Is there a gap in a qubit chain with the moves 001 ↔ 100 and 011 ↔ 110?

Each site of an infinite chain has the states |0⟩, |1⟩, and H = Σhᵢ, where hᵢ acts on 3 consecutive sites as 2P₁ + P₂ + 2P₃, with orthogonal projectors on
P₁: |001⟩ − 2|100⟩
P₂: 2|011⟩ − |110⟩
P₃: |101⟩
Bound Δ, the infimum of the positive spectrum over all finite defects and domain walls between zero-energy states.

All bounds are rounded outwards (lower ones down, upper ones up). The percentage width comes from the printed bounds, as does the percentage after “at least”, which is rounded down.

The moves conserve the count N(1). Up to period 3, the repeating patterns on which no term acts are 0 and 1.

Upper bounds. H maps a finite defect in such patterns only to other shapes and positions of it, and any positive level among these is at least Δ (z is the Bloch phase per step, tried at ±1). A search of hundreds of defects for low levels gave these examples:
- …111 0 111… only hops, in steps of 2. On it 5H = 15 − 2z − 2z⁻¹. At z = 1 this is 11/5.
- …000 1 000… only hops, in steps of 2. On it 5H = 10 − 4z − 4z⁻¹. At z = 1 this is 2/5.

On 4 sites, h₁+h₂ splits the strings on which it acts into connected classes:
0001 0100 (and 1 more with this spectrum): [[2,−4], [−4,8]]/5, eigenvalues 0, 2
0011 0110 1001 1100: [[6,−2,−4,0], [−2,5,0,−2], [−4,0,10,−4], [0,−2,−4,9]]/5, characteristic polynomial (5x − 6)(x − 3)(5x² − 9x + 2), eigenvalues (9 − √41)/10, 6/5, (9 + √41)/10, 3
0101 (and 1 more with this spectrum): 2
0111 1101: [[4,−2], [−2,11]]/5, characteristic polynomial 5x² − 15x + 8, eigenvalues (15 − √65)/10, (15 + √65)/10
1011 1110: [[14,−2], [−2,1]]/5, characteristic polynomial 5x² − 15x + 2, eigenvalues (15 − √185)/10, (15 + √185)/10

On 5 sites, h₁+h₂+h₃ has these classes:
00001 00100 10000: [[2,−4,0], [−4,10,−4], [0,−4,8]]/5, eigenvalues 0, 6/5, 14/5
00010 01000: [[2,−4], [−4,8]]/5, eigenvalues 0, 2
00011 00110 01001 01100 10010 11000: [[6,−2,−4,0,0,0], [−2,7,0,−2,−4,0], [−4,0,10,−4,0,0], [0,−2,−4,13,0,−2], [0,−4,0,0,10,−4], [0,0,0,−2,−4,9]]/5, characteristic polynomial (x − 2)(625x⁵ − 5625x⁴ + 17975x³ − 24475x² + 13440x − 2124), eigenvalues 0.258, 0.848, 1.57, 2, …
00101 10001 10100: [[12,−4,0], [−4,10,−4], [0,−4,18]]/5, eigenvalues 6/5, 14/5, 4
00111 01101 10011 10110 11001 11100: [[6,−2,−4,0,0,0], [−2,15,0,0,−2,0], [−4,0,14,−2,−4,0], [0,0,−2,15,0,−2], [0,−2,−4,0,11,−4], [0,0,0,−2,−4,9]]/5, eigenvalues 0.599, 1.15, 2.42, 2.76, …
01010: 2
01011 01110 11010: [[14,−2,0], [−2,5,−2], [0,−2,11]]/5, characteristic polynomial 25x³ − 150x² + 271x − 134, eigenvalues 0.805, 2.30, 2.90
01111 11011 11110: [[4,−2,0], [−2,15,−2], [0,−2,1]]/5, characteristic polynomial 25x³ − 100x² + 71x − 8, eigenvalues 0.139, 0.738, 3.12
10101: 4
10111 11101: [[14,−2], [−2,11]]/5, eigenvalues 2, 3

A short certificate, checked exactly, is M = 0.35{h₁,h₂} + 0.61{h₂,h₃} + 0.04{h₃,h₄} + 0.5{h₁,h₃} + 0.5{h₂,h₄} + {h₁,h₄} + ΣᵢΣ_P aᵢ(P) g(P) Pᵢ ≥ 0, where h = Σg(P) P:
projector | g | a₁, a₂, a₃, a₄ | g − Σa
P₁ | 2 | 0.39, 0.54, 0.47, 0.3 | 0.3
P₂ | 1 | 0.11, 0.15, 0.3, 0.14 | 0.3
P₃ | 2 | 0.1, 0.05, 1.15, 0.4 | 0.3
The anticommutators have total weight 1 at each distance up to 3, as in H², and farther terms commute and have products ≥ 0. So the translates of M add up to at most H² − 0.3H, and Δ ≥ 0.3.

Lower bounds. Let εₘ be the least nonzero level of m consecutive terms with open ends. Terms more than 2 apart commute, so their products are ≥ 0, and ‖h‖ ≤ 2. Squaring the block and adding its translates, as Knabe did, then gives Δ ≥ (mεₘ − 2² × 2)/(m − 2), which no length below makes positive. More flexibly, a semidefinite program makes Σᵢⱼhᵢhⱼ/(m − |i − j|) − γΣhᵢ/m + Y⊗1 − 1⊗Y ≥ 0 on the block, where Y acts on the excited states of m − 1 terms, within each class of strings that they connect. Over all translates Y cancels and only distant products are missing, so H² ≥ γH and Δ ≥ γ.
m | largest matrix | εₘ ≥ | in the class of | unknowns in Y | γ | seconds
3 | 6 | 0.1389 | 01111 | 20 | 0.372 | 0.05
4 | 9 | 0.1427 | 101111 | 69 | 0.399999 | 0.07
5 | 18 | 0.1427 | 0111111 | – | not run | 0.02
6 | 36 | 0.1428 | 10111111 | – | not run | 0.02
7 | 60 | 0.1428 | 011111111 | – | not run | 0.03
8 | 100 | 0.1428 | 1011111111 | – | not run | 0.05
9 | 200 | 0.1428 | 01111111111 | – | not run | 0.1

What mattered at m = 4. Each version of that inequality is limited by a worst block state (uncertified), whose products at distance 0, 1, … add up to about the best γ, in units of its energy. With Y = 0 it has <1, 2, 32, 66% of its energy on successive terms, whereas Y forces equal shares.
version | % of its energy in the leading parts of h | products by distance | γ
Y = 0 | P₂: 68, P₃: 32 | 1.321, −1.445, −0.176, ≈0 | none
no products beyond distance 2 | P₁: 100 | 2.000, ≈0, −1.600 | 0.399999
full | P₁: 100 | 2.000, ≈0, −1.600, ≈0 | 0.399999

So 0.399999 ≤ Δ ≤ 2/5, a width of under 0.001% of the upper bound. The level ε₉ ≤ 0.1429, with ≈0, ≈0, ≈0, ≈0, ≈0, 1, 1, 28, 70% of its energy on successive terms, lies at least 64% below Δ: the ends put it inside the bulk gap.